Making a bootstrap see the offset charge of a Cooper-pair box with Josephson energy −2 cos φ − 0.5 cos 2φ

An island has H = 4(n − g)² + V in units of e²/2C, with V = −2 cos φ − 0.5 cos 2φ and offset charge g = 0.3. The phase has period 2π, and n = −i d/dφ counts Cooper pairs, with no cut-off. Bound the ground energy E₀.

Bounds, including those on the charging energy, ε and the shift, are rounded outwards (lower ones down, upper ones up). Gaps and percentages come from the printed numbers.

The charging energy is 4n² − 2.4n + 0.36. With u = exp(iφ), n − g has the same commutators as n, so squares alone can't prove more than the ground energy at g = 0. But charges are integers, which makes P = n(n − 1) nonnegative.

Subtracting
  0.9n(n − 1)
leaves the charging energy 3.1n² − 1.5n + 0.36, which is at least 0.1785 for all real n. Its offset can only raise the energy, so E₀ ≥ 0.1785 + min ε, where ε is the local energy of any exp F under 3.1n² + V. Take
  F = 0.6 cos φ
  ∂F = −0.6 sin φ
  ε = −0.558 − 0.14 cos φ + 0.058 cos 2φ
A sum of squares proves ε ≥ −0.66, so E₀ ≥ −0.4815. On the charge states −1, 0, 1, 2,
  H = [6.76, −1, −0.25, 0; −1, 0.36, −1, −0.25; −0.25, −1, 1.96, −1; 0, −0.25, −1, 11.56],
and the vector (0.16, 1, 0.49, 0.06) gives E₀ ≤ −0.3015.

Level L imposes ⟨O†O⟩ ≥ 0 on products of up to L of V's exponentials, or up to L − 1 and one charge, and ⟨O†PO⟩ ≥ 0 on products of up to L − 1. The duals are checked exactly. The gap is the distance to the best upper bound, relative to the shift E₀(g) − E₀(0) ≈ 0.191.

L | free moments | lower bound without P | with P | gap | seconds
1 | 8 | −0.50000001 | −0.46 | 0.79 | 0.02
2 | 20 | −0.50000001 | −0.30889 | 6.4×10⁻⁴ | 0.04
3 | 32 | −0.50000001 | −0.30876711 | 5.2×10⁻⁸ | 0.08

A trial state with |n| ≤ 30 gives E₀ ≤ −0.30876710. At g = 0, the last bound without P and a similar trial state put E₀(0) in [−0.50000001, −0.49999999], so the shift lies in [0.19123288, 0.19123291]. At level 2 the heaviest term with P is about 1.9 O†PO, with O ≈ 1 − 0.1u − 0.2u⁻¹, rounded to tenths and without any smaller terms.

kept at level 2 (selected cases) | lower bound | part of the full gain
no P | −0.5001 | 0%
only ⟨P⟩ ≥ 0 | −0.4426 | 30.1%
everything | −0.3089 | 100%

The last optimum without P has ⟨n⟩ = g and ⟨n(n − 1)⟩ = −0.098, which no integer charge allows.

As the offset varies:

g | E₀, from level 2 and a trial state
0.1 | [−0.475415, −0.475407]
0.2 | [−0.406334, −0.406275]
0.4 | [−0.216215, −0.216145]
0.5 | [−0.176323, −0.176277]